A one-dimensional cluster A₂BC with contact forces

The real line holds two bosons A of mass 1, one particle B of mass 2 and a fixed centre C. H = Σpᵢ²/2mᵢ + Σgᵢⱼδ(xᵢ − xⱼ) over six pairs (ħ = 1), where g(AA) = 1, g(AB) = −1, g(AC) = −1 and g(BC) = 2. Is A₂BC stable, and where is the bottom E of its spectrum?

Decimal bounds, including those on the margin of stability, are rounded outwards (lower ones down, upper ones up). Percentages come from the printed bounds.

A pair of reduced mass μ has the cusp exp(−κ|x|), with κ = −μg: κ(AA) = −1 × 1/2 = −1/2, κ(AB) = 1 × 2/3 = 2/3, κ(AC) = 1 × 1 = 1 and κ(BC) = −2 × 2 = −4. So AB is bound at −½ × 2/3 × 1 = −1/3 and AC is bound at −½ × 1 × 1 = −1/2.

Share each particle's kinetic energy equally among its attractive pairs (two for A, two for B), which then have reduced masses μ(AB) = 4/3 and μ(AC) = 2. Dropping the AA and BC repulsion leaves E ≥ −Σμg²/2 = −10/3 ≥ −3.3334.

Barta: E is at least the least Hψ/ψ of any positive ψ. The product ψ of the six cusps cancels every δ, and decays in each gap at the rate a = Σκ of the pairs spanning it. With vᵢ = −∂ᵢ ln ψ/mᵢ, the six orderings up to reflection have
ordering | a | v | Hψ/ψ = −Σ½mv²
AABC | 7/6, 10/3, −2 | −7/6, −13/6, 8/3, 0 | −49/72 − 169/72 − 64/9 = −365/36
AACB | 7/6, 10/3, −8/3 | −7/6, −13/6, 0, −4/3 | −49/72 − 169/72 − 16/9 = −173/36
ABAC | 7/6, −17/6, −2 | −7/6, 2, −5/6, 0 | −49/72 − 4 − 25/72 = −181/36
ABCA | 7/6, −17/6, 7/6 | −7/6, 2, 0, 7/6 | −49/72 − 4 − 49/72 = −193/36
ACAB | 7/6, −17/6, −8/3 | −7/6, 0, −1/6, −4/3 | −49/72 − 1/72 − 16/9 = −89/36
BAAC | −8/3, −17/6, −2 | 4/3, 1/6, −5/6, 0 | −16/9 − 1/72 − 25/72 = −77/36
The least value, in AABC, proves E ≥ −365/36 ≥ −10.1389. The rate between AB and AC is −17/6, so ψ is not normalizable and is no trial state.

The v need not be a gradient. Squaring ∂ᵢ + mᵢvᵢ proves E ≥ −max Σ½mv² whenever the separation speeds of two neighbours, before and after their exchange, add up to at least −2g: −2 for AA, 2 for AB, 2 for AC and −4 for BC. The centre C keeps v = 0. The optimum rounds to this, with v reversed and negated in mirror images.
ordering | v | Σ½mv²
AABC | −0.31, −1.31, 0.8, 0 | 1.5461
AACB | −0.64, −1.64, 0, 0 | 1.5496
ABAC | −1.34, −0.62, −0.73, 0 | 1.54865
ABCA | −0.99, 0.49, 0, 1.27 | 1.5366
ACAB | −1.19, 0, 0.36, 0.88 | 1.54725
BAAC | −1.09, 0.19, −0.81, 0 | 1.5342
In ABCA, for instance, AB has 1.48 + 0.52 = 2 with BACA, BC has −0.49 − 0.49 = −0.98 with ACBA and CA has 1.27 + 0.73 = 2 with ABAC. Hence E ≥ −1.5496.

For an upper bound, let the rate in a gap depend freely on the two groups that it separates: a = 0.99 for A–ABC, 0.63 for B–A₂C, 1.1 for C–A₂B, 2.8 for A₂–BC and 0.27 for AB–AC.
ordering | probability | v | Σ½mv² | contacts Σga
AABC | 0.0169 | −0.99, −1.81, 0.85, 0 | 2.851 | 0.99 − 2.8 + 2.2 = 0.39
AACB | 0.0296 | −0.99, −1.81, 0, 0.315 | 2.227 | 0.99 − 2.8 + 1.26 = −0.55
ABAC | 0.1756 | −0.99, 0.36, −0.83, 0 | 0.9641 | −0.99 − 0.27 − 1.1 = −2.36
ABCA | 0.1952 | −0.99, 0.36, 0, 0.99 | 1.110 | −0.99 + 0.54 − 0.99 = −1.44
ACAB | 0.3067 | −0.99, 0, −0.36, 0.315 | 0.6541 | −0.99 − 0.27 − 0.63 = −1.89
BAAC | 0.2760 | −0.315, 0.36, −0.83, 0 | 0.5085 | −0.63 + 0.27 − 1.1 = −1.46
The unrounded entries give E ≤ −0.8468, and sums of 3, 8 and 24 such functions, with identical particles told apart and then symmetrized, give −0.9199, −0.9805 and −1.0025 (1.4 s).

Against E ≤ −1.0025, relative gaps are 233% for shared kinetic energy, 911% for Barta and 54% for the unrounded v, whose bound is −1.5435 (10 ms). Dropping the AA repulsion lowers that to −2.013. Dropping the BC repulsion lowers that to −1.717. Uncertified, the optimum's multipliers (and the trial state) give probability 0.169 (0.292) to ACAB, 0.301 (0.200) to ABCA and 0.116 (0.192) to ABAC, the trial state's three likeliest orderings, while ⟨δ⟩ is 0.30 (0.24) for AA, 0.75 (0.48) for AB, 0.94 (0.71) for AC and under 0.01 (0.06) for BC.

The same bound on the fragments gives thresholds of at least −0.9763 for A + ABC, −5/6 for AB + AC, at least −0.6945 for B + A₂C, at least −0.5359 for C + A₂B and 0 for A₂ + BC. So A₂BC is stable, by at least 0.0262, or about 2.6% of |E|.